A trapped atom with Weyl spin–orbit coupling

A spin-½ particle in three continuum dimensions has H = ½p² + ½r² + σ·p − 0.2σ·L, with Pauli matrices σ and ħ = m = 1. Enclose E, the second level of total angular momentum J = 5/2.

Bounds, including intermediate ones, are rounded outwards (lower ones down, upper ones up). Relative gaps and percentages come from the printed numbers.

The oscillator states (n, ℓ) in this sector have ℓ = 2 or 3, and energy 2n + ℓ + 3/2. On them σ·L = 2 and −4. The term in σ·p joins (n, 2) to (n, 3), with the squared element (n + 7/2), and (n, 3) to (n + 1, 2), with (n + 1). The sector is a chain with energies aᵢ and bonds bᵢ from i to i + 1:
i | n, ℓ | aᵢ | bᵢ²
0 | 0, 2 | 3.1 | 3.5
1 | 0, 3 | 5.3 | 1
2 | 1, 2 | 5.1 | 4.5
3 | 1, 3 | 7.3 | 2
4 | 2, 2 | 7.1 | 5.5
5 | 2, 3 | 9.3 | 3
6 | 3, 2 | 9.1 | 6.5
7 | 3, 3 | 11.3 | 4
8 | 4, 2 | 11.1 | 7.5
9 | 4, 3 | 13.3 | 5
10 | 5, 2 | 13.1 | 8.5
11 | 5, 3 | 15.3 | 6

Cutting the chain gives upper bounds. For lower bounds, Cauchy–Schwarz trades each bond b of the tail for shifts −w and −b²/w of its two sites. If the tail then stays above ε, there are at most as many levels below ε as negative pivots dᵢ = aᵢ − ε − bᵢ²/dᵢ₊₁.

Keep 5 sites, with w alternating between 1.1 and 0.67 from b₄ on. Site 5 becomes 9.3 − 0.67 − 5.5/1.1 ≥ 3.630, and site 6 becomes 9.1 − 1.1 − 3/0.67 ≥ 3.522. Every two sites these rise by 1.1 and 0.51. At ε = 3.502:
  d₄ = 3.598 − 1.1 ≈ 2.498
  d₃ = 3.798 − 2/2.498 ≈ 2.9973595
  d₂ = 1.598 − 4.5/2.9973595 ≈ 0.0966786
  d₁ = 1.798 − 1/0.0966786 ≈ −8.5456
  d₀ = −0.402 + 3.5/8.5456 ≈ 0.0076
With one negative pivot, E ≥ 3.502. The plain cut at ε = 3.570 has
  d₄ = 3.53
  d₃ = 3.73 − 2/3.53 ≈ 3.16343
  d₂ = 1.53 − 4.5/3.16343 ≈ 0.10749
  d₁ = 1.73 − 1/0.10749 ≈ −7.573
  d₀ = −0.47 + 3.5/7.573 ≈ −0.0078
With two negative pivots, E ≤ 3.570.

Keep 10 sites, with w alternating between 0.57 and 0.76 from b₉ on. Site 10 becomes 13.1 − 0.76 − 5/0.57 ≥ 3.5680701, and site 11 becomes 15.3 − 0.57 − 8.5/0.76 ≥ 3.5457894. Every two sites these rise by 0.25 and 0.68. At ε = 3.5056061:
  d₉ = 9.7943939 − 0.57 ≈ 9.2244
  d₈ = 7.5943939 − 7.5/9.2244 ≈ 6.7813
  d₇ = 7.7943939 − 4/6.7813 ≈ 7.20454
  d₆ = 5.5943939 − 6.5/7.20454 ≈ 4.692185
  d₅ = 5.7943939 − 3/4.692185 ≈ 5.155033
  d₄ = 3.5943939 − 5.5/5.155033 ≈ 2.5274754
  d₃ = 3.7943939 − 2/2.5274754 ≈ 3.00309045
  d₂ = 1.5943939 − 4.5/3.00309045 ≈ 0.095937535
  d₁ = 1.7943939 − 1/0.095937535 ≈ −8.6290551
  d₀ = −0.4056061 + 3.5/8.6290551 ≈ 0.00000030
With one negative pivot, E ≥ 3.5056061. The plain cut at ε = 3.5056074 has
  d₉ = 9.7943926
  d₈ = 7.5943926 − 7.5/9.7944 ≈ 6.82865
  d₇ = 7.7943926 − 4/6.82865 ≈ 7.208625
  d₆ = 5.5943926 − 6.5/7.208625 ≈ 4.692695
  d₅ = 5.7943926 − 3/4.692695 ≈ 5.1551011
  d₄ = 3.5943926 − 5.5/5.1551011 ≈ 2.52748821
  d₃ = 3.7943926 − 2/2.52748821 ≈ 3.003093162
  d₂ = 1.5943926 − 4.5/3.003093162 ≈ 0.095937588
  d₁ = 1.7943926 − 1/0.095937588 ≈ −8.6290506
  d₀ = −0.4056074 + 3.5/8.6290506 ≈ −0.00000079
With two negative pivots, E ≤ 3.5056074.

In exact arithmetic, with gaps relative to the oscillator energy 1:
sites | first w | lower | upper | relative gap | seconds
2 | 1.4 | 2.8 | 6.4 | 3.6 | 0.03
3 | 1.6 | 3.4 | 4.8 | 1.4 | 0.04
4 | 0.83 | 3.49 | 3.72 | 0.23 | 0.03
5 | 1.1 | 3.502 | 3.570 | 0.068 | 0.04
6 | 0.65 | 3.5054 | 3.5150 | 0.0096 | 0.04
8 | 0.61 | 3.50560 | 3.50577 | 1.7e-4 | 0.04
10 | 0.57 | 3.5056061 | 3.5056074 | 1.3e-6 | 0.04
12 | 0.56 | 3.5056061408 | 3.5056061460 | 5.2e-9 | 0.04

The eigenstate's weights on sites 0 to 9 are about 0.1032, 0.0049, 0.5270, 0.2629, 0.0823, 0.0170, 0.0023, 2.9e-4, 2.5e-5 and 2.2e-6 (uncertified). Second-order perturbation theory from site 2 gives 5.1 − 1/0.2 − 4.5/2.2 ≈ −1.945, which is below the best lower bound by 545% of 1.

The lowest level at four values of J:
J | without σ·p | lower | upper
1/2 | 1.5 | 0.65846 | 0.65847
3/2 | 2.3 | 1.25713 | 1.25714
5/2 | 3.1 | 1.91266 | 1.91267
7/2 | 3.9 | 2.60048 | 2.60049
Of these, J = 1/2 is the lowest.